Ground-state bootstrap of a loop of three Josephson junctions

Superconducting islands 1 and 2 and the ground, 0, are joined by the junctions 1–0 (area 2), 1–2 (flux phase π) and 2–0 (two pairs at a time). A junction of the default area, 1, has capacitance C and Josephson energy 10, in units of e²/2C. H = 4nᵀc⁻¹n + V, where c is the capacitance matrix in units of C, nⱼ = −i ∂/∂φⱼ counts Cooper pairs, with no cut-off, and
  V = −20 cos φ₁ + 10 cos(φ₁ − φ₂) − 10 cos 2φ₂.
Bound the ground energy E₀ on both sides.

Bounds, including derived ones, are rounded outwards (lower ones down, upper ones up). Gaps and growth factors come from the printed numbers.

Here c = [3, −1; −1, 2], so the charging energy is 1.6n₁² + 1.6n₁n₂ + 2.4n₂². The ground state is invariant under (φ₁, φ₂) → (−φ₁, −φ₂). For an angle θ, write i[H, θ] = 2κm with [θ, m] = i, and V′ = i[m, V]. The stationarity of m sin tθ is the recursion 2κt⟨m cos tθ m⟩ = ⟨V′ sin tθ⟩ − ½κt³⟨cos tθ⟩. For instance, at t = 1:
  θ = φ₁: κ = 1.6, m = n₁ + 0.5n₂, V′ = 20 sin φ₁ − 5 sin(φ₁ − φ₂) + 10 sin 2φ₂
    ⟨m cos θ m⟩ = (100 − 8⟨cos φ₁⟩ − 25⟨cos φ₂⟩ − 100⟨cos 2φ₁⟩ + 25⟨cos(2φ₁ − φ₂)⟩ − 50⟨cos(φ₁ + 2φ₂)⟩ + 50⟨cos(φ₁ − 2φ₂)⟩)/32
  θ = φ₁ − φ₂: κ = 2.4, m = (n₁ − 2n₂)/3, V′ = (20 sin φ₁ − 30 sin(φ₁ − φ₂) − 40 sin 2φ₂)/3
    ⟨m cos θ m⟩ = (−75 + 50⟨cos φ₂⟩ + 100⟨cos(φ₁ + φ₂)⟩ − 18⟨cos(φ₁ − φ₂)⟩ − 50⟨cos(2φ₁ − φ₂)⟩ + 75⟨cos(2φ₁ − 2φ₂)⟩ − 100⟨cos(φ₁ − 3φ₂)⟩)/72
  θ = 2φ₂: κ = 9.6, m = (n₁ + 3n₂)/6, V′ = (10 sin φ₁ + 10 sin(φ₁ − φ₂) + 30 sin 2φ₂)/3
    ⟨m cos θ m⟩ = (75 − 25⟨cos(φ₁ + φ₂)⟩ − 72⟨cos 2φ₂⟩ − 25⟨cos(φ₁ + 2φ₂)⟩ + 25⟨cos(φ₁ − 2φ₂)⟩ + 25⟨cos(φ₁ − 3φ₂)⟩ − 75⟨cos 4φ₂⟩)/288

For a real periodic F, H is the local energy ε = (H exp F)/exp F plus a positive form in the operators ∂ⱼ − ∂ⱼF. Take
  F = 2.2 cos φ₁ − 1.1 cos(φ₁ − φ₂) + 0.5 cos 2φ₂
  ∂₁F = −2.2 sin φ₁ + 1.1 sin(φ₁ − φ₂)
  ∂₂F = −1.1 sin(φ₁ − φ₂) − sin 2φ₂
  ε = −6.524 − 16.48 cos φ₁ + 1.936 cos φ₂ + 3.872 cos 2φ₁ + 1.76 cos(φ₁ + φ₂) + 7.36 cos(φ₁ − φ₂) − 5.2 cos 2φ₂ − 1.936 cos(2φ₁ − φ₂) + 1.76 cos(φ₁ + 2φ₂) − 1.76 cos(φ₁ − 2φ₂) + 1.452 cos(2φ₁ − 2φ₂) − 1.76 cos(φ₁ − 3φ₂) + 1.2 cos 4φ₂
A sum of squares proves ε ≥ −29.8, so E₀ ≥ −29.8. With more harmonics,
  F = 2.7 cos φ₁ − 1.77 cos φ₂ − 0.12 cos 2φ₁ − 1.09 cos(φ₁ − φ₂) + 0.09 cos 2φ₂ + 0.02 cos(2φ₁ − φ₂)
  ε = −11.10328 − 17.66032 cos φ₁ − 1.11744 cos φ₂ + 5.09232 cos 2φ₁ − 3.71856 cos(φ₁ + φ₂) + 11.0776 cos(φ₁ − φ₂) − 5.37652 cos 2φ₂ − 1.0368 cos 3φ₁ + 0.33696 cos(2φ₁ + φ₂) − 2.58224 cos(2φ₁ − φ₂) + 0.3888 cos(φ₁ + 2φ₂) + 2.69808 cos(φ₁ − 2φ₂) − 0.76464 cos 3φ₂ + 0.04608 cos 4φ₁ + 0.33888 cos(3φ₁ − φ₂) − 0.03456 cos(2φ₁ + 2φ₂) + 1.43196 cos(2φ₁ − 2φ₂) − 0.31392 cos(φ₁ − 3φ₂) + 0.03888 cos 4φ₂ − 0.01152 cos(4φ₁ − φ₂) − 0.06976 cos(3φ₁ − 2φ₂) + 0.00288 cos(2φ₁ − 3φ₂) + 0.00112 cos(4φ₁ − 2φ₂)
Now ε ≥ −29, so E₀ ≥ −29.

At level L, an operator O combines products of up to L of V's exponentials, and of up to L − 1 with one nⱼ. Every state has ⟨O†O⟩ ≥ 0, and the ground state is stationary and has ⟨O†[H, O]⟩ ≥ 0 too. The least and greatest ⟨H⟩ that they allow bound E₀, by exactly checked semidefinite duals. The gap is from the lower bound to the best trial energy, relative to the zero-point energy, E₀ − min V ≈ 11.3.

L | operators | lower, from ⟨O†O⟩ alone | lower | upper | gap | seconds
1 | 9 | −29.83 | −29.61 | none | 0.077 | 0.08
2 | 39 | −28.7366 | −28.73504 | −12.52 | 2.8×10⁻⁵ | 0.6
3 | 103 | −28.734784 | −28.7347203 | −22.61 | 1.4×10⁻⁷ | 17

Trial states give E₀ ≤ −28.07 (a product state) and E₀ ≤ −28.7347187 (all |nⱼ| ≤ 15). With constraints left out at level 2:

restriction | lower | distance from the best trial energy grows by
only multiples of one term's angle | −28.7427 | ×25
no product of two exponentials | −28.758 | ×72
no new operator uses φ₁ | −28.762 | ×85
no new operator uses φ₁ − φ₂ | −28.763 | ×88
no new operator uses 2φ₂ | −28.73558 | ×2.7

The constraints bound other means too. The last two columns are uncertified.

mean of | certified at level 2, with ⟨H⟩ ≤ the trial energy | an optimum of ⟨O†O⟩ ≥ 0 at level 1 | product state
cos φ₁ | [0.91493, 0.91499] | 0.91 | 0.92
cos(φ₁ − φ₂) | [−0.88557, −0.88542] | −0.88 | −0.84
cos 2φ₂ | [0.68383, 0.68397] | 0.70 | 0.69
n₁² | [1.59432, 1.59510] | 1.44 | 1.44
n₁n₂ | [−0.52682, −0.52625] | −0.46 | 0 within 10⁻⁴
n₂² | [1.4784, 1.4796] | 1.14 | 1.36

O = −sin φ₁ + 0.5 sin(φ₁ − φ₂) has zero mean, ⟨O[H, O]⟩ ≤ 2.499 and ⟨O²⟩ ≥ 0.289, so E₁ − E₀ ≤ 8.648 (diagonalization gives 8.500). The harmonic approximation min V + ½Σω, with min V ≈ −40 and ω ≈ 8.94, 14.97, gives −28.045, which is provably too high.